Delsarte–Yudin bounds for 150 particles on the sphere S³ with the exponential repulsion exp(−6r)

N = 150 classical particles lie on the unit sphere in ℝ⁴, and r is the chord between two. The energy E sums exp(−6r) over all 11175 pairs, and E₀ is its minimum.

Bounds are rounded outwards (lower ones down, upper ones up). Gaps come from the printed bounds, and shares of the gap are rounded so that they add up.

Write exp(−6r) as f(t), with t = x·y = 1 − r²/2. The zonal polynomials of S³ are P₁ = t, P₂ = (4t² − 1)/3, P₃ = 2t³ − t, P₄ = (16t⁴ − 12t² + 1)/5, P₅ = (16t⁵ − 16t³ + 3t)/3, P₆ = (64t⁶ − 80t⁴ + 24t² − 1)/7, P₇ = 16t⁷ − 24t⁵ + 10t³ − t, … By the addition theorem, each structure factor S_k = 1 + (1/75) Σ_pairs P_k(t) is a sum of squares. For h = Σ c_k P_k,
E = 11250 c₀ − 75 h(1) + Σ_pairs (f − h) + 75 Σ_(k≥1) c_k S_k,
so E₀ ≥ 11250 c₀ − 75 h(1) if h ≤ f and c₁, c₂, … ≥ 0.

Where should h touch f? The uniform moments are ⟨t^j⟩ = 0, 1/4, 0, 1/8, 0, 5/64, 0, 7/128, 0, … If S₁ to S_m vanished, a particle's 149 partners would have Σ t^j = 150⟨t^j⟩ − 1 = −1, 73/2, −1, 71/4, −1, 343/32, −1, 461/64, −1, … up to j = m. Rule m, the Gauss or Radau quadrature for these sums, puts w partners at each root t of a polynomial. As f's derivatives are nonnegative, its Hermite interpolant there is an h ≤ f. Each has c_k ≥ 0, and proves E₀ ≥ 75 Σ w f. The last column is the rule's own 1 + Σ w P_(m+1)(t), which no real configuration can make negative. The table skips some m, and its entries are calculated from the unrounded t and w.
m | polynomial | t (w) | f(t) | lower bound | S_(m+1)
1 | 149t + 1 | −0.007 (149) | 0.0002007 | 2.2 | −49
2 | (t + 1)(296t − 71) | −1 (29.63), 0.240 (119.37) | 6.144×10⁻⁶, 0.0006125 | 5.4 | −54
3 | 290t² + 6t − 71 | −0.505 (73.95), 0.485 (75.05) | 3.011×10⁻⁵, 0.002261 | 12.8 | −28
4 | (t + 1)(426t² − 130t − 71) | −1 (10.52), −0.283 (82.57), 0.588 (55.92) | 6.144×10⁻⁶, 6.691×10⁻⁵, 0.004323 | 18.5 | −31
6 | (t + 1)(208t³ − 66t² − 78t + 11) | −1 (4.86), −0.546 (48.73), 0.132 (65.59), 0.731 (29.82) | 6.144×10⁻⁶, 2.615×10⁻⁵, 0.0003694, 0.01229 | 29.39 | −20
7 | 192t⁴ + 16t³ − 138t² − 6t + 11 | −0.813 (20.06), −0.324 (52.79), 0.281 (53.7), 0.774 (22.45) | 1.091×10⁻⁵, 5.741×10⁻⁵, 0.0007485, 0.01770 | 33.05 | −13
9 | 1520t⁵ + 240t⁴ − 1424t³ − 144t² + 249t + 9 | −0.871 (11.83), −0.518 (35.7), −0.036 (48.32), 0.450 (37.86), 0.817 (15.29) | 9.107×10⁻⁶, 2.879×10⁻⁵, 0.0001777, 0.001850, 0.02653 | 36.39 | −8.5
11 | 1888t⁶ + 672t⁵ − 2080t⁴ − 560t³ + 540t² + 84t − 19 | −0.910 (7.04), −0.656 (23.21), −0.286 (37.28), 0.134 (39.69), 0.529 (29.08), 0.832 (12.7) | 8.079×10⁻⁶, 1.811×10⁻⁵, 6.634×10⁻⁵, 0.0003724, 0.002956, 0.03097 | 37.270 | −2.0
12 | (t + 1)(2128t⁶ + 432t⁵ − 2280t⁴ − 360t³ + 570t² + 54t − 19) | −1 (0.69), −0.866 (9.43), −0.607 (23.87), −0.250 (36.07), 0.152 (38.12), 0.535 (28.27), 0.833 (12.55) | 6.144×10⁻⁶, 9.261×10⁻⁶, 2.128×10⁻⁵, 7.574×10⁻⁵, 0.0004046, 0.003067, 0.03123 | 37.304 | 5.8
At m = 13, the rule has a root outside (−1, 1). Rule 12 has S₁₄ = 11, S₁₅ = −6.4, S₁₆ = −3.0, S₁₇ = 2.0, S₁₈ = 0.69.

For an explicit h of degree 6, round the nodes to −1, −0.5, −0.5, 0.1, 0.1, 0.7, 0.7 (doubled where h is tangent). Calculated unrounded and shown to 6 decimals, f's divided differences are
order 0: 0.000006, 0.000031, 0.000031, 0.000319, 0.000319, 0.009585, 0.009585
order 1: 0.000049, 0.000106, 0.000481, 0.001427, 0.015443, 0.074243
order 2: 0.000114, 0.000624, 0.001577, 0.023359, 0.098001
order 3: 0.000464, 0.001589, 0.018151, 0.124403
order 4: 0.001023, 0.013802, 0.088543
order 5: 0.007517, 0.062284
order 6: 0.032216
h = 0.000006 + 0.000049(t + 1) + 0.000114(t + 1)(t + 0.5) + 0.000464(t + 1)(t + 0.5)² + 0.001023(t + 1)(t + 0.5)²(t − 0.1) + 0.007517(t + 1)(t + 0.5)²(t − 0.1)² + 0.032216(t + 1)(t + 0.5)²(t − 0.1)²(t − 0.7)
= 0.000165 + 0.001572t + 0.000607t² − 0.009878t³ + 0.001668t⁴ + 0.042955t⁵ + 0.032216t⁶
= 0.003042 + 0.010057 P₁ + 0.014984 P₂ + 0.016538 P₃ + 0.013105 P₄ + 0.008054 P₅ + 0.003524 P₆.
Here f − h = (t + 1)(t + 0.5)²(t − 0.1)²(t − 0.7)² f⁽⁷⁾(ξ)/5040 ≥ 0, h(1) = 0.069304 and E₀ ≥ 29.0.

Rule 12 violates S₁₅ ≥ 0. Linear programs go further, with h ≤ f proved in interval arithmetic.
degree | k > 12 held at S_k ≈ 0 | nearest shells t (w) with w ≥ 0.01, uncertified | lower bound | next S_k ≤ −0.002 (k ≤ 34) | seconds
15 | 15 | 0.16 (37.09), 0.537 (27.99), 0.833 (12.51) | 37.311 | S₁₆ = −6.8 | 0.08
16 | 15, 16 | 0.184 (33.02), 0.54 (27.31), 0.834 (12.45) | 37.322 | S₁₇ = −6.2 | 0.1
17 | 15, 16, 17 | 0.265 (21.33), 0.553 (25.01), 0.835 (12.24) | 37.358 | S₁₈ = −3.2 | 0.1
18 | 15, 16, 17, 18 | 0.32 (16.55), 0.559 (23.41), 0.835 (12.17) | 37.367 | S₁₉ = −4.0 | 0.1
34 | 15, 16, 17, 18, 19, 20, 24, 29, 30, 31 | 0.421 (14.79), 0.581 (18.05), 0.836 (11.95) | 37.395 | – | 0.2

The best of 418 numerical descents has, numerically, 52 kinds of site, with t from −0.967 to 0.872. Its verified energy gives 37.395 ≤ E₀ ≤ 37.537. Random positions average 62.94, so the correlation energy (the amount that the upper bound saves) is 25.40. Relative to the correlation energy, the gap is 139% at degree 1, 127% at 2, 97% at 3, 75% at 4, 32% at 6, 18% at 7, 4.5% at 9, 1.1% at 11, 0.92% at 12, 0.89% at 15, 0.85% at 16, 0.70% at 17, 0.67% at 18 and 0.56% at 34.

Of the remaining gap of 0.142, Σ (f − h) supplies 53.9% (all shares are uncertified, and from unrounded values). Here the trial's pairs are assigned to the relaxed optimum's nearest shell in t, for the first 7 of 12:
r | partners, relaxed | partners, trial | share of gap
0.573 | 12.0 | 12.12 | 44.5%
0.915 | 18.0 | 18.6 | 5.7%
1.076 | 14.8 | 14.53 | 0.3%
1.271 | 11.1 | 12.8 | under 0.1%
1.340 | 21.4 | 19.56 | under 0.1%
1.485 | 11.7 | 12.65 | under 0.1%
1.581 | 13.9 | 12.36 | under 0.1%
The S_k supply 46.1%, with 19.0% from those that the next table leaves out. Forbidding P_k at degree 34 adds the last column to the relative gap. A 0 means zero within the solvers' tolerance.
k | c_k | relaxed S_k | trial S_k | share of gap | loss
1 | 0.0152 | 0 | 9.9×10⁻⁷ | under 0.1% | 146%
2 | 0.0255 | 0 | 0.00014 | 0.2% | 132%
10 | 0.00269 | 0 | 0.076 | 10.8% | 3.1%
11 | 0.000983 | 0 | 0.22 | 11.4% | 0.90%
12 | 0 | 1.3 | 1.8 | 0% | 0
13 | 0 | 6.6 | 5.6 | 0% | 0
14 | 0 | 2.2 | 1.8 | 0% | 0
15 | 0.000341 | 0 | 0.26 | 4.7% | 0.27%

No slack term can exceed the gap, so a ground state has every r ≥ 0.2 (by interval bounds on the last f − h; the trial's least is 0.506) and S₁ ≤ 0.142/(75c₁) ≤ 0.13, or |Σx| ≤ 4.5.